Bounds on Li₃He⁹⁺ (line with spacings R, 2R and R, R = 1 bohr) carried over from other molecules

Two electrons move in the continuum around fixed nuclei: Li(1), Li(2), He and Li(3) lie on a line in that order, with spacings R, 2R and R, where R = 1. In atomic units Ĥ = h₁ + h₂ + 1/r₁₂, with h = −∇²/2 − 3/r_Li(1) − 3/r_Li(2) − 2/r_He − 3/r_Li(3). Energies omit the nuclear repulsion, 6/1 + 9/1 + 6/2 + 6/3 + 9/3 + 9/4 = 25.25. The point group is C∞v, of whose rotations about the z axis only multiples of 45° are used to sort the states. How well do certified results for other charges and sizes bound the energy E of its lowest singlet and triplet, with no new integral?

Bounds are rounded outwards (lower ones down, upper ones up), with L/κ and its weighted sum rounded down and the cost of missing charge up. Percentages come from the printed numbers.

Let another molecule have the certified lower bound L, and fit on some of these centres when enlarged κ times. Scaling gives κT − ΣZ/r + 1/r₁₂ ≥ L/κ with its charges Z, where T is the kinetic energy. From a library of solved molecules of comparable charge and size, a linear program picks some, with weights w that use no more repulsion than Ĥ has (Σw ≤ 1), and leave a share t = 1 − Σwκ ≥ 0 of T. If charges totalling z are missing once w is rounded down, they and tT are bounded like a hydrogenic atom, which costs z²/t for singlets and 5z²/(8t) for triplets. Then E is at least Σ wL/κ less that cost. Each row names a molecule, its charges and the centres that it is put on, and κ is the first two centres' distance here over that in the molecule (rounded up if irrational). The linear program is run with molecules of up to two, three and then four centres, and a run is left out if it closes under a tenth of the remaining gap to the direct upper bound below.

singlets of diatomics | L | κ | Z at Li(1) | Z at Li(2) | Z at He | Z at Li(3) | L/κ | w
Be₂⁶⁺ (4, 4) on Li(1), Li(2) | −20.757 | 1/1.5 = 2/3 | 4 | 4 | 0 | 0 | −31.136 | 0.049
B₂⁸⁺ (5, 5) on Li(1), Li(2) | −32.327 | 1/1.25 = 0.8 | 5 | 5 | 0 | 0 | −40.409 | 0.485
B₂⁸⁺ (5, 5) on He, Li(3) | −32.327 | 1/1.25 = 0.8 | 0 | 0 | 5 | 5 | −40.409 | 0.092
B₂⁸⁺ (5, 5) on Li(1), Li(3) | −29.508 | 4/2 = 2 | 5 | 0 | 0 | 5 | −14.754 | 0.074
NC¹¹⁺ (7, 6) on Li(3), He | −56.939 | 1/1 = 1 | 0 | 0 | 6 | 7 | −56.939 | 0.256
F₂¹⁶⁺ (9, 9) on Li(2), Li(3) | −94.620 | 3/1.25 = 2.4 | 0 | 9 | 0 | 9 | −39.425 | 0.041
weighted sum |  | 299/300 | 2.991 | 2.99 | 1.996 | 2.991 | −42.1263 | 0.997

With z = 0.009 + 0.01 + 0.004 + 0.009 and t = 1/300, E ≥ −42.1263 − 0.3072 = −42.4335.

singlets of up to four centres | L | κ | Z at Li(1) | Z at Li(2) | Z at He | Z at Li(3) | L/κ | w
He₃H⁵⁺ (2, 2, 1, 2) on Li(1), Li(2), He, Li(3) | −8.489 | 1/1.25 = 0.8 | 2 | 2 | 1 | 2 | −10.612 | 5/23
Li₃H⁸⁺ (3, 3, 1, 3) on Li(1), Li(2), He, Li(3) | −17.509 | 1/1 = 1 | 3 | 3 | 1 | 3 | −17.509 | 9/23
Be₄¹⁴⁺ (4, 4, 4, 4) on Li(1), Li(2), He, Li(3) | −35.017 | 1/0.8 = 1.25 | 4 | 4 | 4 | 4 | −28.014 | 8/23
weighted sum |  | 1 | 3 | 3 | 2 | 3 | −18.9024 | 22/23

No charge is missing, so E ≥ −18.9024. From above, the library's best singlet trial function for this shape, that of Li₃H⁸⁺ (3, 3, 1, 3) on Li(1), Li(2), He, Li(3), with κ = 1, has T ≤ 8.082, 1/r₁₂ ≤ 1.368 and Σ1/r ≥ 3.785 at Li(1), 4.327 at Li(2), 0.846 at He and 0.591 at Li(3), so E ≤ 8.082 + (1.368 − 3·3.785 − 3·4.327 − 2·0.846 − 3·0.591) ≤ −18.351.

triplets of diatomics | L | κ | Z at Li(1) | Z at Li(2) | Z at He | Z at Li(3) | L/κ | w
Be₂⁶⁺ (4, 4) on Li(1), Li(2) | −20.686 | 1/1.5 = 2/3 | 4 | 4 | 0 | 0 | −31.029 | 0.281
CBe⁸⁺ (6, 4) on Li(1), Li(2) | −33.279 | 1/1.25 = 0.8 | 6 | 4 | 0 | 0 | −41.599 | 0.018
CBe⁸⁺ (6, 4) on Li(3), He | −33.279 | 1/1.25 = 0.8 | 0 | 0 | 4 | 6 | −41.599 | 0.387
NC¹¹⁺ (7, 6) on Li(1), Li(2) | −54.574 | 1/1 = 1 | 7 | 6 | 0 | 0 | −54.574 | 0.187
F₂¹⁶⁺ (9, 9) on Li(1), He | −94.619 | 3/1.25 = 2.4 | 9 | 0 | 9 | 0 | −39.425 | 0.05
F₂¹⁶⁺ (9, 9) on Li(2), Li(3) | −94.619 | 3/1.25 = 2.4 | 0 | 9 | 0 | 9 | −39.425 | 0.075
weighted sum |  | 599/600 | 2.991 | 2.993 | 1.998 | 2.997 | −40.7003 | 0.998

With z = 0.009 + 0.007 + 0.002 + 0.003 and t = 1/600, E ≥ −40.7003 − 0.1654 = −40.8657.

triplets of up to four centres | L | κ | Z at Li(1) | Z at Li(2) | Z at He | Z at Li(3) | L/κ | w
He₃H⁵⁺ (2, 2, 1, 2) on Li(1), Li(2), He, Li(3) | −8.355 | 1/1.25 = 0.8 | 2 | 2 | 1 | 2 | −10.444 | 5/23
Li₃H⁸⁺ (3, 3, 1, 3) on Li(1), Li(2), He, Li(3) | −16.507 | 1/1 = 1 | 3 | 3 | 1 | 3 | −16.507 | 9/23
Be₄¹⁴⁺ (4, 4, 4, 4) on Li(1), Li(2), He, Li(3) | −35.015 | 1/0.8 = 1.25 | 4 | 4 | 4 | 4 | −28.012 | 8/23
weighted sum |  | 1 | 3 | 3 | 2 | 3 | −18.4730 | 22/23

No charge is missing, so E ≥ −18.4730. From above, the library's best triplet trial function for this shape, that of Li₃H⁸⁺ (3, 3, 1, 3) on Li(1), Li(2), He, Li(3), with κ = 1, has T ≤ 8.693, 1/r₁₂ ≤ 0.306 and Σ1/r ≥ 2.158 at Li(1), 2.606 at Li(2), 1.521 at He and 3.230 at Li(3), so E ≤ 8.693 + (0.306 − 3·2.158 − 3·2.606 − 2·1.521 − 3·3.230) ≤ −18.025.

Solving this system directly shows the losses. In brackets is each bound's distance from the direct upper bound, relative to the ionization energy (the ion's ground energy, from a separate trial function, less this level's upper bound: −9.927 + 18.361 = 8.434 for ¹Σ⁺, −9.927 + 18.129 = 8.202 for ³Σ⁺):

spin | direct enclosure | direct, without electron repulsion | carried lower bounds | carried upper bound
singlet | [−18.36446, −18.36162] | −19.900 (18%) | −42.4335 (285%), −18.9024 (6.4%) | −18.351 (0.13%)
triplet | [−18.130249, −18.129681] | −18.511 (4.6%) | −40.8657 (277%), −18.4730 (4.2%) | −18.025 (1.3%)